Building Bazley's bound for ¹A₁, ³A₁ and ³B₂ in He₄⁶⁺ (triangle with a tail, R = 1.25 bohr)

Two electrons move in the continuum around fixed nuclei: He(1), He(2) and He(3) form an equilateral triangle of side R, and He(4) is a distance R beyond He(3), on the line from the triangle's centre, where R = 1.25. In atomic units Ĥ = h₁ + h₂ + 1/r₁₂, with h = −∇²/2 − 2/r_He(1) − 2/r_He(2) − 2/r_He(3) − 2/r_He(4). Energies omit the nuclear repulsion, 4·4/1.25 + 2·4/2.415 ≈ 16.113. The point group is C2v, with He(1) at (0, 0.63, −0.85), He(2) at (0, −0.63, −0.85), He(3) at (0, 0, 0.23) and He(4) at (0, 0, 1.48). In each of the sectors ¹A₁ (totally symmetric), ³A₁ and ³B₂ (transforming like y), the levels are E₀ ≤ E₁ ≤ …, with each multiplet counted once. Which configurations carry the lower bound on E₀?

Bounds are rounded outwards (lower ones down, upper ones up). Gaps and percentages come from the printed numbers.

The states of h below −2.16 are counted by the eigenvalues above 1 of its Birman–Schwinger kernel. Expanding that in 1540 Sturmians, with a bound on the rest, shows that eigenvalue number 17 is at most 0.965, so there are only 16: 8×a₁ + 4×b₂ + 3×b₁ + a₂. Gaussian orbitals |i⟩ approximate those, and 2×b₂ + 4×a₁ + b₁ + a₂ more, marked °, allow for correlation. Bounds on their residuals prove h ≥ Σ eᵢ|i⟩⟨i| − 2.16(1 − P), where P projects on all 24. These are the main ones used below, with their radius about the centre of charge, their mean inverse distance from each kind of centre (which shows where they sit) and their e:

orbital | √⟨r²⟩ | ⟨1/r_He(1)⟩ | ⟨1/r_He(3)⟩ | ⟨1/r_He(4)⟩ | e
1a₁ | 0.879 | 1.15 | 1.69 | 0.65 | −7.102
2a₁ | 1.21 | 1.02 | 1.24 | 1.06 | −5.795
1b₂ | 1.25 | 1.49 | 0.83 | 0.44 | −5.159
3a₁ | 1.50 | 0.67 | 1.18 | 1.68 | −4.667
2b₂ | 1.6 | 0.69 | 0.83 | 0.71 | −3.422
4a₁ | 1.8 | 0.64 | 0.72 | 0.54 | −3.200
5a₁ | 2.1 | 0.74 | 0.66 | 0.46 | −2.906
6a₁ | 1.9 | 0.63 | 0.66 | 0.48 | −2.730
3b₂ | 2.5 | 0.59 | 0.52 | 0.36 | −2.463
9a₁° | 1.8 | 1.02 | 0.78 | 0.57 | −1.643
10a₁° | 1.7 | 1.03 | 1.29 | 0.52 | −1.562

Without repulsion a configuration has its bare energy, the sum of its e. A state with an electron outside P is only known to lie above −7.102 − 2.16 = −9.262, a ceiling on every bound from these orbitals. Bazley's projection restores part of the repulsion: by Cauchy–Schwarz, 1/r₁₂ is at least the operator that is (Q r₁₂ Q)⁻¹ on a set Q of configurations and 0 elsewhere, so that replacement lowers every level. A bound is set either by an eigenvalue of the matrix inside Q or by something left outside. Q starts from the lowest configuration. Each later step adds the lowest one outside if that holds the bound down, and otherwise the one that gains most at that step. The first few give a certificate: with their bare energies D on a diagonal and a rounded matrix M ≥ Q r₁₂ Q, completing squares in D + M⁻¹ − x leaves as many negative ones as there are eigenvalues below x. That is done with the exact M⁻¹ and shown rounded, without terms under 0.0005, and rounding M and x can leave it a little below the table's row for the same configurations. The conclusions use each table's last row, and not these short certificates.

¹A₁ has 12·13/2 (a₁⊗a₁) + 6·7/2 (b₂⊗b₂) + 4·5/2 (b₁⊗b₁) + 2·3/2 (a₂⊗a₂) = 112 configurations. From above, 256 correlated Gaussians give −13.1094, which leaves 1.0946 to recover from bare (1a₁)².

added to Q | its bare energy | bound set by | E₀ ≥ | recovered
(1a₁)² | −7.102 − 7.102 = −14.204 | Q's matrix | −13.297 | 82.9%
(2a₁)² | −5.795 − 5.795 = −11.590 | Q's matrix | −13.272 | 85.1%
1a₁ 3a₁ | −7.102 − 4.667 = −11.769 | Q's matrix | −13.255 | 86.7%
1a₁ 4a₁ | −7.102 − 3.200 = −10.302 | Q's matrix | −13.239 | 88.2%
(1b₂)² | −5.159 − 5.159 = −10.318 | Q's matrix | −13.227 | 89.3%
2a₁ 3a₁ | −5.795 − 4.667 = −10.462 | Q's matrix | −13.220 | 89.9%
1a₁ 10a₁° | −7.102 − 1.562 = −8.664 | Q's matrix | −13.216 | 90.3%
all 112 |  | Q's matrix | −13.168 | 94.6%

For the first three, with x = −13.256:

rows of M | rows of M⁻¹, to four decimals | diagonal of D + M⁻¹ − x
1.103  −0.248  0.255 | 0.9635  0.1265  −0.1232 | 0.0155
−0.248  1.537  −0.361 | 0.1265  0.7031  0.1364 | 2.3691
0.255  −0.361  1.624 | −0.1232  0.1364  0.6654 | 2.1524

The quadratic form is about 2.369(v₂ + 0.053v₁ + 0.058v₃)² + 2.145(v₃ − 0.061v₁)² + 0.0009v₁². Outside Q nothing is below 1a₁ 2a₁ at −12.897, so E₀ ≥ −13.256, against the table's −13.255.

³A₁ has 12·11/2 (a₁⊗a₁) + 6·5/2 (b₂⊗b₂) + 4·3/2 (b₁⊗b₁) + 2·1/2 (a₂⊗a₂) = 88 configurations. From above, 256 correlated Gaussians give −12.2123, which leaves 0.6847 to recover from bare 1a₁ 2a₁.

added to Q | its bare energy | bound set by | E₀ ≥ | recovered
1a₁ 2a₁ | −7.102 − 5.795 = −12.897 | Q's matrix | −12.284 | 89.5%
2a₁ 3a₁ | −5.795 − 4.667 = −10.462 | Q's matrix | −12.261 | 92.9%
1a₁ 5a₁ | −7.102 − 2.906 = −10.008 | Q's matrix | −12.256 | 93.6%
1a₁ 3a₁ | −7.102 − 4.667 = −11.769 | Q's matrix | −12.253 | 94.1%
1b₂ 2b₂ | −5.159 − 3.422 = −8.581 | Q's matrix | −12.251 | 94.3%
3a₁ 5a₁ | −4.667 − 2.906 = −7.573 | Q's matrix | −12.249 | 94.6%
2a₁ 5a₁ | −5.795 − 2.906 = −8.701 | Q's matrix | −12.247 | 94.9%
all 88 |  | Q's matrix | −12.227 | 97.9%

For the first three, with x = −12.257:

rows of M | rows of M⁻¹, to four decimals | diagonal of D + M⁻¹ − x
1.631  −0.395  −0.188 | 0.6488  0.1220  0.0532 | 0.0088
−0.395  2.045  0.128 | 0.1220  0.5139  −0.0214 | 2.3089
−0.188  0.128  2.001 | 0.0532  −0.0214  0.5061 | 2.7551

The quadratic form is about 2.755(v₃ + 0.019v₁ − 0.008v₂)² + 2.309(v₂ + 0.053v₁)² + 0.0013v₁². Outside Q nothing is below 1a₁ 3a₁ at −11.769, so E₀ ≥ −12.257, against the table's −12.256.

³B₂ has 12·6 (a₁⊗b₂) + 4·2 (b₁⊗a₂) = 80 configurations. From above, 256 correlated Gaussians give −11.5111, which leaves 0.7499 to recover from bare 1a₁ 1b₂.

added to Q | its bare energy | bound set by | E₀ ≥ | recovered
1a₁ 1b₂ | −7.102 − 5.159 = −12.261 | Q's matrix | −11.589 | 89.6%
1b₂ 4a₁ | −5.159 − 3.200 = −8.359 | Q's matrix | −11.579 | 90.9%
1a₁ 3b₂ | −7.102 − 2.463 = −9.565 | Q's matrix | −11.573 | 91.7%
1b₂ 9a₁° | −5.159 − 1.643 = −6.802 | Q's matrix | −11.566 | 92.7%
1b₂ 3a₁ | −5.159 − 4.667 = −9.826 | Q's matrix | −11.561 | 93.3%
2a₁ 2b₂ | −5.795 − 3.422 = −9.217 | Q's matrix | −11.557 | 93.9%
1b₂ 6a₁ | −5.159 − 2.730 = −7.889 | Q's matrix | −11.553 | 94.4%
all 80 |  | Q's matrix | −11.539 | 96.3%

For the first three, with x = −11.574:

rows of M | rows of M⁻¹, to four decimals | diagonal of D + M⁻¹ − x
1.488  −0.232  −0.211 | 0.6911  0.0713  0.0562 | 0.0041
−0.232  2.123  0.159 | 0.0713  0.4807  −0.0257 | 3.6957
−0.211  0.159  2.392 | 0.0562  −0.0257  0.4247 | 2.4337

The quadratic form is about 3.696(v₂ + 0.019v₁ − 0.007v₃)² + 2.434(v₃ + 0.023v₁)² + 0.0014v₁². Outside Q nothing is below 2a₁ 1b₂ at −10.954, so E₀ ≥ −11.574, against the table's −11.573.

Taking out of the full Q every configuration with an orbital of one symmetry lowers the bounds by:

orbitals | ¹A₁ | ³A₁ | ³B₂
a₁ | 1.036 (to bare (1a₁)²) | 0.670 (to bare 1a₁ 2a₁) | 0.722 (to bare 1a₁ 1b₂)
b₂ | 0.020 | 0.004 | 0.722 (to bare 1a₁ 1b₂)
b₁ | 0.007 | 0.002 | 0.002
a₂ | 0.001 | under 0.001 | 0.002

The full bounds took 15 s. In the vector that attains each (uncertified), the slack comes from the projected repulsion and from replacing h by e. Those two parts reach from the unrounded bound up to that vector's own true energy, and so need not add up to the gap to the Gaussians' upper bound. That gap is also given relative to the ionization energy (the ion's ground energy, from a separate trial function, less this level's upper bound: −7.100 + 13.109 = 6.009 for ¹A₁, −7.100 + 12.212 = 5.112 for ³A₁, −7.100 + 11.511 = 4.411 for ³B₂).

sector | leading weights | true − projected repulsion | ⟨h₁ + h₂⟩ − bare | gap
¹A₁ | (1a₁)² 0.981, 1a₁ 3a₁ 0.0072, (2a₁)² 0.0065 | 1.0451 − 0.9808 = 0.0643 | 0.0051 | 0.0586 (0.98%)
³A₁ | 1a₁ 2a₁ 0.989, 1a₁ 3a₁ 0.0050, 2a₁ 3a₁ 0.0037 | 0.6590 − 0.6495 = 0.0095 | 0.0061 | 0.0147 (0.29%)
³B₂ | 1a₁ 1b₂ 0.995, 2a₁ 1b₂ 0.00098 | 0.7338 − 0.7103 = 0.0235 | 0.0067 | 0.0279 (0.63%)